Raising a lower bound with cutting planes, one fixed square at a time: 6 electrons in 5 orbitals of diaminocarbene

Diaminocarbene (CH₄N₂, SMILES N[C]N, with its heavy atoms numbered from the left). Bond lengths in Å: N1–C, C–N3 1.33; N3–H6 1.02. We keep 6 electrons in 5 atom-centred combinations of RHF/cc-pVDZ orbitals, and freeze the other 18. They are 1 = sp(N3→H6), 2 = s(H6), 3 = p(N1), 4 = p(C), 5 = p(N3).

Let a_p and b_p remove an up and a down electron from orbital p, and E_pq = a_p†a_q + b_p†b_q. Then H = Σ h_pq E_pq + ½ Σ (pq|rs) (E_pq E_rs − δ_qr E_ps) is defined by these rounded integrals, with h_pq = h_qp and (pq|rs) = (qp|rs) = (rs|pq). Any others are set to zero. That can drop small repulsion integrals, apart from their mean field, which we add to h. With that and the rounding, this H is only a model of the active space. Energies are in millihartree.
h11 = −2935, h22 = −2097, h33 = −1937, h44 = −1798, h55 = −2579, h12 = −442, h34 = −129, h35 = −16, h45 = −117
(11|11) = 948, (11|22) = 527, (11|33) = 229, (11|44) = 325, (11|55) = 691, (22|22) = 773, (22|33) = 206, (22|44) = 236, (22|55) = 401, (33|33) = 682, (33|44) = 342, (33|55) = 225, (44|44) = 637, (44|55) = 342, (55|55) = 682
(12|12) = 18, (15|15) = 69, (25|25) = 7, (34|34) = 6, (45|45) = 6
(11|12) = 2, (11|34) = −4, (11|35) = 9, (11|45) = −16, (22|12) = 32, (22|35) = 4, (22|45) = −2, (33|34) = −8, (33|35) = 7, (33|45) = −5, (44|12) = −6, (44|34) = −9, (44|35) = 2, (44|45) = −9, (55|12) = −11, (55|34) = −5, (55|35) = 7, (55|45) = −8
(13|15) = 2, (14|15) = −6, (15|25) = 6

E₀ is the lowest energy of this finite-basis H for 6 electrons with total spin 0. ⟨H⟩ is linear in the moments γ_pq = ⟨E_pq⟩ and Γ(pq|rs) = ⟨E_pq E_rs⟩ − δ_qr γ_ps, the spin-free one- and two-electron reduced density matrices (RDMs). As H is real, we can take the state to be real, with γ_pq = γ_qp and Γ(pq|rs) = Γ(rs|pq) = Γ(qp|sr). Minimizing ⟨H⟩ over all values of the moments that meet a chosen set of necessary conditions is a semidefinite program, and gives a lower bound (the variational 2-RDM method, or bootstrap).

Our operators are the excitations E_pq, the triplet excitations M_pq = √6 b_p†a_q, the singlet pairs S_pq = b_q a_p + b_p a_q, the triplet pairs T_pq = √6 a_q a_p, the hole pairs S† and T†, and c_p = √2 a_p and c†. The square roots only clear fractions. Averaging a state over all directions of its spin leaves γ and Γ unchanged, so we always do so, for trial states too. Then γ and Γ determine the averages of our operators' products. Normal ordering gives
⟨E_pq†E_rs⟩ = δ_pr γ_qs + Γ(qp|rs)
⟨M_pq†M_rs⟩ = 3δ_pr γ_qs − Γ(qp|rs) − 2Γ(qs|rp)
⟨S_pq†S_rs⟩ = Γ(pr|qs) + Γ(ps|qr)
For holes, add 2δ_pq w_rs + 2δ_rs w_pq − δ_ps w_rq − δ_rq w_ps to each Γ(pq|rs), where w = δ − γ.

The N-representability conditions that we impose are:
- Sum rules, two for the number of electrons and one for the total spin: Σ γ_pp = 6, Σ_r Γ(pq|rr) = 5γ_pq and Σ_r Γ(pr|rq) = −γ_pq.
- Box bounds: 0 ≤ γ_pp ≤ 2, 0 ≤ Γ(pp|qq) ≤ 4, and any other γ is within ±1 and Γ within ±2.
- ⟨A†A⟩ ≥ 0 for each single operator A above.
- The square O†O has ⟨O†O⟩ ≥ 0 for every real combination O of the operators in a chosen basis, so that their moment matrix ⟨A†B⟩ is positive semidefinite. It has a block for each type of operator, and the constant 1 counts as type E. Complete blocks give the P (S, T), Q (S†, T†) and G (E, M) conditions.

This H is small enough to diagonalize, so we do that first. To make a trial state, we take the main kets of the exact lowest state, and optimize and round their amplitudes. This trial state, which we don't normalize, gives an upper bound. In its kets, pq creates the singlet pair a_p†b_q† + a_q†b_p†, and pp creates a_p†b_p†.
ψ = 200|11 33 55⟩ + 191|12 33 55⟩ + 126|22 33 55⟩ + 103|11 33 45⟩ + 90|11 34 55⟩ + 90|12 33 45⟩ + 89|12 34 55⟩ + 62|22 34 55⟩ + 50|22 33 45⟩ − 41|11 35 44⟩ − 37|12 35 44⟩ + 28|11 33 44⟩ + 22|12 44 55⟩ − 22|22 35 44⟩ + 21|11 44 55⟩ + 21|12 33 44⟩ + 16|22 44 55⟩ + 11|22 33 44⟩ − 5|11 22 33⟩ + 5|15 24 33⟩ − 3|11 22 34⟩ − 2|15 23 44⟩
Its energy is U ≈ −9333.427, and its correlation energy, counted from the determinant of its most occupied natural orbitals, is 27. The orbitals hold 1.20, 0.80, 1.73, 0.54 and 1.72 electrons, each rounded separately. By the gap we mean U minus the lower bound, and by a gain or loss a rise or fall of the lower bound. We also solve with complete blocks beforehand, and use that bound and E₀ to judge our progress and decide when to stop.

We start with the operators that act only within orbitals {1, 2, 3, 4} or {5}:
Complete blocks: c, c†
Block E: all but E15, E25, E35, E45, E51, E52, E53 and E54
Block M: all but M15, M25, M35, M45, M51, M52, M53 and M54
Block S: all but S15, S25, S35 and S45
Block S†: all but S15†, S25†, S35† and S45†
Block T: all but T15, T25, T35 and T45
Block T†: all but T15†, T25†, T35† and T45†
The bound is then −9502.0.

Instead of enlarging the basis, we now add cutting planes: single conditions ⟨O†O⟩ ≥ 0, in which O has up to 3 terms with fixed coefficients. The most violated cut on a few operators is the lowest eigenvector of their moment matrix at the minimizer. We also try 1 − θ times that matrix plus θ times the trial state's, which favours an O that nearly annihilates ψ. The eigenvectors are scaled and rounded to integers.

If the square averages to −v at the minimizer and to s in ψ, then moving the minimizer a fraction v/(v + s) of the way to ψ satisfies the cut. So its gain has the ceiling gap × v/(v + s). At each step we search all the operators, in the basis or not, for small sets that give a violated cut, and shortlist up to ten by cheap estimates that use ψ. We make their cuts for θ = 0, 0.5, 0.8 and 0.95, and discard any that the minimizer satisfies. We try the rest by solving again, and keep the best. Those that we show or work through are picked afterwards: the winner, and a random sample that favours cuts from the same set. Choices are made before rounding, and ties or very near ties are broken arbitrarily. Gains, losses and computed bounds follow from the rounded gaps, so a very small gain or loss shows as zero. Moments, matrix entries, weights and other diagnostics are each rounded from unrounded values, so they can disagree in the last digits, or show as zero when small. Numbers are computed in floating point unless they are called proved. Proved bounds are rounded outwards, and the windows between them come from the printed numbers, as do percentages. By the minimizer we mean the optimal moments, taken near their analytic centre if they aren't unique.

The dual solution is a certificate: it writes ⟨H⟩ as the bound plus nonnegative terms, such as weighted squares. A term's slack is its value in ψ, so the slacks add up to the gap and show where the bound, or ψ, falls short. In a tight certificate, an operator's square can therefore have a large weight only if the operator nearly annihilates ψ. A certificate's split into squares isn't unique, so squares that we quote in different places can come from different splits.

Step 1. The gap is 168.6. We try 13 cuts, and show 5.
Terms with most slack, taking at most one from each block: 22(2 − Γ(11|45)) has 27; 12(2 − Γ(14|15)) has 24.
The minimizer has Γ(14|15) = 2 (0.00 in ψ; coefficient −12 in ⟨H⟩, counting every term with this moment) and Γ(11|45) = 2 (0.77 in ψ; coefficient −32 in ⟨H⟩). For A = M51, B = M14 and C = M41,
⟨A†A⟩ = 3γ11 − 2Γ(11|55) − Γ(15|51) = 0.68
⟨A†B⟩ = −3Γ(14|15) = −6, ⟨B†B⟩ = 3γ44 − 2Γ(11|44) − Γ(14|41) = 0.61
⟨A†C⟩ = −2Γ(11|45) − Γ(14|51) = −6, ⟨B†C⟩ = −3Γ(14|14) = 0.00, ⟨C†C⟩ = 3γ11 − 2Γ(11|44) − Γ(14|41) = 2.47
In ψ, these entries are 0.54; 0.01, 0.62; −1.166, 0.00, 2.60.
θ | O | ⟨O†O⟩ | in ψ | ceiling | gain
0 | 2A + B + C | −42 | 0.8 | 165 | 42.2
0.95 | M34 + M54 | −12 | 0.6 | 161 | 18.4
0.5 | 2 S34 − 2 S45 + S11 | −41 | 5.6 | 148 | 23.0
0.8 | S14 − S15 | −6.7 | 0.57 | 155 | 23.9
0.5 | S14† − S15† | −6.0 | 1.1 | 142 | 19.7
We keep the square of 2 M51 + M14 + M41. The operator M41 + 2.3 M51 puts an electron into the bonding combination of p(C) and p(N3), φ4 + 2.3φ5 (where φ_p is orbital p), which already holds 1.99 electrons. So its square averages to only 0.11 in ψ, against 2.6 for M41 alone.

Step 2. The gap is 126.4. We try 17 cuts, and show 7.
Terms with most slack: 15(2 − Γ(11|45)) has 19; 6.0(2 − Γ(35|44)) has 14.
The minimizer has Γ(22|45) = −2 (0.47 in ψ; coefficient −4 in ⟨H⟩) and Γ(22|35) = 2 (−0.20 in ψ; coefficient 8 in ⟨H⟩). For A = M23, B = M24 and C = M25,
⟨A†A⟩ = 3γ33 − 2Γ(22|33) − Γ(23|32) = 3.15
⟨A†B⟩ = 3γ34 − 2Γ(22|34) − Γ(23|42) = 1.03, ⟨B†B⟩ = 3γ44 − 2Γ(22|44) − Γ(24|42) = 1.09
⟨A†C⟩ = 3γ35 − 2Γ(22|35) − Γ(23|52) = −6.84, ⟨B†C⟩ = 3γ45 − 2Γ(22|45) − Γ(24|52) = 8, ⟨C†C⟩ = 3γ55 − 2Γ(22|55) − Γ(25|52) = 2.93
In ψ, these entries are 3.15; 1.09, 1.01; −0.49, 1.166, 3.07.
θ | O | ⟨O†O⟩ | in ψ | ceiling | gain
0 | A − B + C | −25 | 1.7 | 118 | 23.1
0.5 | 2B − 2C − A | −76 | 3.8 | 120 | 26.9
0.8 | 3B − 2A − 2C | −129 | 3.0 | 124 | 28.8
0.95 | 2B − A − C | −39 | 0.3 | 125 | 27.9
0.95 | M34 + M54 | −12 | 0.6 | 120 | 18.4
0.95 | 4 M54 + 3 M44 + 2 M35 | −198 | 1.4 | 126 | 6.3
0.95 | 2 S25† + S24† | −17 | <0.1 | 126 | 25.2
We keep the square of 3 M24 − 2 M23 − 2 M25. To see why M24 and M25 go together, note that M24|11 33 45⟩ = M25|11 33 55⟩. These kets have amplitudes 103 and 200 in ψ, so they cancel in M24 − 0.52 M25. Its square averages to 0.63 in ψ, against 1.0 for M24 alone.

Step 3. The gap is 97.6. We try 19 cuts, and show 7.
Slack in each block or other part of the certificate, leaving out any that rounds to zero: box bounds 83, E 1, M 1, cuts 2, S 5, S† 2, c† 4.
The minimizer has Γ(14|51) = 2 (−0.37 in ψ; coefficient −12 in ⟨H⟩) and Γ(13|51) = −2 (0.16 in ψ; coefficient 4 in ⟨H⟩). For A = S13, B = S14 and C = S15,
⟨A†A⟩ = Γ(11|33) + Γ(13|31) = 1.06
⟨A†B⟩ = Γ(11|34) + Γ(13|41) = 0.32, ⟨B†B⟩ = Γ(11|44) + Γ(14|41) = 0.42
⟨A†C⟩ = Γ(11|35) + Γ(13|51) = −4, ⟨B†C⟩ = Γ(11|45) + Γ(14|51) = 4, ⟨C†C⟩ = Γ(11|55) + Γ(15|51) = 0.92
In ψ, these entries are 1.05; 0.36, 0.344; −0.17, 0.397, 1.02.
θ | O | ⟨O†O⟩ | in ψ | ceiling | gain
0 | A − B + C | −14 | 0.6 | 94 | 18.1
0.8 | 2B − 2C − A | −43 | 1.2 | 95 | 17.4
0.95 | 4B − 3C − 2A | −130 | 1.6 | 96 | 17.7
0.5 | 2 M34 + 2 M54 + M11 | −69 | 3.9 | 92 | 23.9
0.95 | M34 + M54 | −12 | 0.6 | 93 | 16.5
0.8 | S13† + S15† | −7.3 | 0.40 | 93 | 7.3
0.95 | 4 S34† − 3 S45† + S44† | −112 | 0.7 | 97 | 14.1
We keep the square of 2 M34 + 2 M54 + M11.

Step 4. The gap is 73.7. We try 12 cuts, and show 6.
Terms with most slack: 11(2 − Γ(11|45)) has 14; 7.3(2 + Γ(11|35)) has 12.
The minimizer has Γ(13|15) = −2 (0.00 in ψ; coefficient 4 in ⟨H⟩) and Γ(33|45) = −2 (1.15 in ψ; coefficient −10 in ⟨H⟩). For A = S35†, B = S11† and C = S34†,
⟨A†A⟩ = 2 − γ33 − γ55 + Γ(33|55) + Γ(35|53) = 0.09
⟨A†B⟩ = 2Γ(13|15) = −4, ⟨B†B⟩ = 4 − 4γ11 + 2Γ(11|11) = 0.47
⟨A†C⟩ = −γ45 + Γ(33|45) + Γ(34|53) = −4.68, ⟨B†C⟩ = 2Γ(13|14) = 0.00, ⟨C†C⟩ = 2 − γ33 − γ44 + Γ(33|44) + Γ(34|43) = 0.42
In ψ, these entries are 0.07; 0.00, 0.47; −0.18, 0.00, 0.44.
θ | O | ⟨O†O⟩ | in ψ | ceiling | gain
0 | 2A + B + C | −33 | 0.5 | 73 | 16.2
0.95 | 3A + 2C + B | −77 | 0.7 | 73 | 17.7
0.5 | 2 M31 − 2 M51 + M13 | −65 | 2.2 | 71 | 16.7
0 | 2 M31 − M15 − M51 | −43 | 2.6 | 69 | 14.3
0.5 | M34 − M35 | −15 | 0.3 | 72 | 7.4
0 | S34† + S35† | −8.9 | 0.15 | 72 | 9.9
We keep the square of 3 S35† + 2 S34† + S11†. The operator S34† + 2.3 S35† puts an electron into the bonding combination of p(C) and p(N3), φ4 + 2.3φ5, which already holds 1.99 electrons. So its square averages to only 0.0041 in ψ, against 0.44 for S34† alone.

Step 5. The gap is 56.0. We try 11 cuts, and show 5.
The minimizer has Γ(11|35) = −2 (−0.32 in ψ; coefficient 18 in ⟨H⟩) and Γ(13|51) = −2 (0.16 in ψ; coefficient 4 in ⟨H⟩). For A = M31 and B = M51,
⟨A†A⟩ = 3γ11 − 2Γ(11|33) − Γ(13|31) = 0.43
⟨A†B⟩ = −2Γ(11|35) − Γ(13|51) = 6, ⟨B†B⟩ = 3γ11 − 2Γ(11|55) − Γ(15|51) = 0.74
In ψ, these entries are 0.47; 0.49, 0.54.
θ | O | ⟨O†O⟩ | in ψ | ceiling | gain
0 | A − B | −11 | <0.1 | 56 | 9.6
0 | 3 E35 + 2 E11 | −14 | 6.3 | 39 | 8.4
0.95 | 2 E54 − E11 | −3.7 | 0.77 | 46 | 8.6
0 | E22 + E35 + E53 | −6.3 | 0.86 | 49 | 5.5
0.5 | S13† + S15† | −7.3 | 0.40 | 53 | 4.5
We keep the square of M31 − M51. The operator M51 − M31 puts an electron into the combination of orbitals φ5 − φ3, which already holds 1.99 electrons. So its square averages to only 0.029 in ψ, against 0.54 for M51 alone.

Step 6. The gap is 46.4. We try 10 cuts, and show 5.
Slack by part: box bounds 28.5, single operators 0.1, E 1.0, M 1.2, cuts 3.8, S 5.2, S† 1.8, T† 0.1, c† 4.7.
Terms with most slack: 10(2 − Γ(11|45)) has 13; the square of S44 − 0.67 S34 + 0.2 S22 − 0.2 S12 + … with weight 81 has 5.
The minimizer has Γ(11|45) = 2 (0.77 in ψ; coefficient −32 in ⟨H⟩). For A = E54 and B = E11,
⟨A†A⟩ = γ44 + Γ(45|54) = 0.61
⟨A†B⟩ = Γ(11|45) = 2, ⟨B†B⟩ = γ11 + Γ(11|11) = 1.85
In ψ, these entries are 0.50; 0.77, 1.85.
θ | O | ⟨O†O⟩ | in ψ | ceiling | gain
0 | 3A − 2B | −11 | 2.7 | 37 | 9.1
0.8 | 2A − B | −3.7 | 0.77 | 38 | 9.0
0.95 | E31 − E51 | −3.7 | 0.01 | 46 | 3.9
0.5 | 2 E44 − E45 − E54 | −14 | 1.3 | 42 | 3.4
0 | M54 − M55 | −13 | 0.6 | 44 | 3.6
We keep the square of 3 E54 − 2 E11. Note that E54|11 33 45⟩ = E11|11 33 55⟩. These kets have amplitudes 103 and 200 in ψ, so they cancel in E54 − 0.52 E11. Its square averages to 0.20 in ψ, against 0.50 for E54 alone.

Step 7. The gap is 37.3. We try 15 cuts, and show 7.
The minimizer has Γ(34|45) = −2 (0.48 in ψ; coefficient 0 in ⟨H⟩) and Γ(44|45) = 2 (0.15 in ψ; coefficient −18 in ⟨H⟩). For A = E43, B = E44 and C = E45,
⟨A†A⟩ = γ33 + Γ(34|43) = 1.59
⟨A†B⟩ = γ34 + Γ(34|44) = 0.73, ⟨B†B⟩ = γ44 + Γ(44|44) = 0.70
⟨A†C⟩ = γ35 + Γ(34|45) = −2.29, ⟨B†C⟩ = γ45 + Γ(44|45) = 2.71, ⟨C†C⟩ = γ55 + Γ(45|54) = 1.70
In ψ, these entries are 1.67; 0.76, 0.65; 0.22, 0.77, 1.68.
θ | O | ⟨O†O⟩ | in ψ | ceiling | gain
0 | A − B + C | −7.5 | 1.4 | 31 | 7.2
0.5 | 2B − 2C − A | −23 | 2.7 | 33 | 5.6
0.8 | 2B − A − C | −12 | 0.3 | 36 | 6.1
0.95 | 5B − 2A − 2C | −56 | 0.8 | 37 | 5.6
0 | M32 − M52 | −11 | <0.1 | 37 | 3.5
0.8 | 3 M54 + 2 M44 − M53 | −82 | 3.2 | 36 | 4.5
0 | S44 − S45 | −6.9 | 0.34 | 36 | 3.5
We keep the square of E43 − E44 + E45. Note that E44|12 33 45⟩ = E45|12 33 55⟩. These kets have amplitudes 90 and 191 in ψ, so they cancel in E44 − 0.47 E45. Its square averages to 0.30 in ψ, against 0.65 for E44 alone.

Step 8. The gap is 30.1. We try 9 cuts, and show 4.
Terms with most slack: the square of c5† + 0.5 c4† − 0.03 c3† with weight 275 has 6; the square of S44 − 0.66 S34 + 0.19 S22 − 0.19 S12 + … with weight 83 has 5; 1.3(2 + Γ(22|35)) has 2.4.
The minimizer has Γ(23|52) = −2 (0.11 in ψ; coefficient 0 in ⟨H⟩) and Γ(22|35) = −2 (−0.20 in ψ; coefficient 8 in ⟨H⟩). For A = S23 and B = S25,
⟨A†A⟩ = Γ(22|33) + Γ(23|32) = 0.66
⟨A†B⟩ = Γ(22|35) + Γ(23|52) = −4, ⟨B†B⟩ = Γ(22|55) + Γ(25|52) = 0.73
In ψ, these entries are 0.68; −0.10, 0.71.
θ | O | ⟨O†O⟩ | in ψ | ceiling | gain
0 | A + B | −6.6 | 1.2 | 25.5 | 2.7
0 | M22 − M35 − M53 | −21 | 3.1 | 26.2 | 2.4
0 | M32 − M52 | −11 | <0.1 | 30 | 3.8
0.5 | S23† + S25† | −7.0 | 0.68 | 27.4 | 2.9
We keep the square of M32 − M52. The operator M52 − M32 puts an electron into the combination of orbitals φ5 − φ3, which already holds 1.99 electrons. So its square averages to only 0.019 in ψ, against 0.28 for M52 alone.

Step 9. The gap is 26.31. We try 11 cuts, and show 8.
Slack by part: box bounds 3.5, single operators 0.1, E 1.0, cuts 7.6, M 1.2, S 5.3, S† 1.8, T† 0.1, c† 5.7.
The minimizer has Γ(11|35) = −1.30 (−0.32 in ψ; coefficient 18 in ⟨H⟩) and Γ(11|45) = 1.13 (0.77 in ψ; coefficient −32 in ⟨H⟩). For A = E11, B = E35 and C = E54,
⟨A†A⟩ = γ11 + Γ(11|11) = 1.87
⟨A†B⟩ = Γ(11|35) = −1.30, ⟨B†B⟩ = γ55 + Γ(35|53) = 0.30
⟨A†C⟩ = Γ(11|45) = 1.13, ⟨B†C⟩ = Γ(35|45) = 0.00, ⟨C†C⟩ = γ44 + Γ(45|54) = 0.67
In ψ, these entries are 1.85; −0.32, 0.31; 0.77, −0.05, 0.50.
θ | O | ⟨O†O⟩ | in ψ | ceiling | gain
0 | A + B − C | −2.0 | 0.58 | 20.4 | 2.02
0.5 | 3B + 2A − 2C | −12 | 2.8 | 21.3 | 1.96
0.8 | 3B − 3C + 2A | −13 | 2.5 | 22.1 | 2.16
0.95 | 3C − 2A − 2B | −9.3 | 1.9 | 21.8 | 2.31
0.8 | E31 − E51 | −3.7 | 0.01 | 26.2 | 1.83
0 | 3 E54 − 2 E33 + 2 E45 | −14 | 2.4 | 22.5 | 1.43
0.95 | S13† − S15† | −1.8 | 0.01 | 26.2 | 1.80
0.8 | T13† + T15† | −4.1 | 1.3 | 20.0 | 1.36
We keep the square of 3 E54 − 2 E11 − 2 E35.

Step 10. The gap is 24.00. We try 13 cuts, and show 6.
The minimizer has Γ(11|55) = 1.96 (2.06 in ψ) and Γ(12|55) = 1.58 (1.66 in ψ; coefficient −22 in ⟨H⟩). For A = S15† and B = S25†,
⟨A†A⟩ = 2 − γ11 − γ55 + Γ(11|55) + Γ(15|51) = 0.042
⟨A†B⟩ = −γ12 + Γ(12|55) + Γ(15|52) = −0.161, ⟨B†B⟩ = 2 − γ22 − γ55 + Γ(22|55) + Γ(25|52) = 0.295
In ψ, these entries are 0.0868; −0.126, 0.1892.
θ | O | ⟨O†O⟩ | in ψ | ceiling | gain
0 | 2A + B | −0.18 | 0.032 | 20.4 | 1.12
0.8 | 3A + 2B | −0.37 | 0.026 | 22.4 | 0.66
0.5 | 4 E33 − 3 E45 − 3 E55 | −30 | 6.9 | 19.5 | 0.10
0.8 | 5 E54 − 2 E33 | −11 | 2.3 | 19.8 | 1.03
0.95 | 2 M54 − M55 | −12 | 0.7 | 22.7 | 0.00
0.95 | T13† − T15† | −1.3 | 0.02 | 23.6 | 1.01
We keep the square of 2 S15† + S25†. The operator S25† + 1.2 S15† puts an electron into the bonding combination of s(H6) and sp(N3→H6), φ2 + 1.2φ1, which already holds 1.98 electrons. So its square averages to only 0.012 in ψ, against 0.19 for S25† alone.

Step 11. The gap is 22.88. We try 14 cuts, and show 6.
The minimizer has Γ(33|45) = 2 (1.15 in ψ; coefficient −10 in ⟨H⟩). For A = E54 and B = E33,
⟨A†A⟩ = γ44 + Γ(45|54) = 0.661
⟨A†B⟩ = Γ(33|45) = 2, ⟨B†B⟩ = γ33 + Γ(33|33) = 3.25
In ψ, these entries are 0.499; 1.15, 3.206.
θ | O | ⟨O†O⟩ | in ψ | ceiling | gain
0 | 2A − B | −2.1 | 0.60 | 17.8 | 1.04
0.8 | 5A − 2B | −10 | 2.3 | 18.6 | 1.03
0.5 | 4 E33 − 3 E45 − 3 E55 | −29 | 6.9 | 18.5 | 0.09
0.5 | 3 E54 − 2 E33 + E55 | −12 | 2.0 | 19.6 | 0.28
0.95 | 2 M54 − M55 | −12 | 0.7 | 21.6 | 0.00
0.5 | T13† − T15† | −1.3 | 0.02 | 22.5 | 1.02
We keep the square of 2 E54 − E33. Note that E54|12 33 45⟩ = E33|12 33 55⟩ and E54|15 24 33⟩ = −0.5 E33|12 33 55⟩. In ψ, |12 33 45⟩, |15 24 33⟩ and |12 33 55⟩ have amplitudes 90, 5 and 191, so they cancel in E54 − 0.46 E33. Its square averages to 0.12 in ψ, against 0.50 for E54 alone.

Step 12, showing only what we keep:
step | gap | θ | O | ⟨O†O⟩ | in ψ | ceiling | gain
12 | 21.84 | 0 | T13† − T15† | −1.4 | 0.02 | 21.5 | 1.03

With 12 cuts, the bound is −9354.24 and the gap is 20.81. We stop here, because our limited search finds no candidate that gains much, though a wider one might. These are the cuts' weights in the final certificate, and what each is now worth:
step | gain when added | weight now | loss if removed now
1 | 42.2 | 1.0 | 34.6
2 | 28.8 | 0.33 | 39.0
3 | 23.9 | 0.50 | 31.9
4 | 17.7 | 0.33 | 18.9
5 | 9.6 | 0.22 | 2.18
6 | 9.1 | 0 | 0.00
7 | 7.2 | 1.0 | 7.43
8 | 3.8 | 0.33 | 3.77
9 | 2.31 | 0.83 | 3.34
10 | 1.12 | 11 | 1.12
11 | 1.04 | 0.50 | 1.05
12 | 1.03 | 0.78 | 1.03
Putting the cuts' terms into the basis instead (11 more operators), so that the solver can choose the coefficients, leaves a gap of 4.08.

For comparison, we can always take the most violated cut that we find, with θ = 0. To offset the factors √6, we divide the violations in blocks M, T and T† by 3 before comparing them. That gives these cuts and gaps: 2 S25† − S23† + S24† → 142.9; S23† + S24† + S25† → 132.8; S34† − S45† − S55† → 123.8; 2 S35† + S11† + S34† → 109.7; 2 S45† − S11† + S44† → 83.8; 2 S35† − S11† + S34† → 64.5; S33† − S35† + S55† → 60.4; 2 E51 − E31 + E41 → 57.0; 2 S45† + S11† + S44† → 40.9; 2 S13† − 2 S15† + S14† → 37.4. After as many cuts, the search above had 22.88.

Completing every block, which gives all of P, Q and G, would leave a gap of 0.871. Adding the T1 and T2 conditions as well, ⟨O†O + OO†⟩ ≥ 0 for every cubic O, would leave 0.063.

The sum-of-squares certificate for the conditions that we chose, rounded to rational numbers and verified in exact arithmetic, proves E₀ ≥ −9354.24.

With the trial state, we have proved −9354.24 ≤ E₀ ≤ −9333.42, a window of 20.82, or 77% of ψ's correlation energy. Our earlier diagonalization gave E₀ ≈ −9333.49, so the lower bound is off by 20.75 and the upper by 0.07.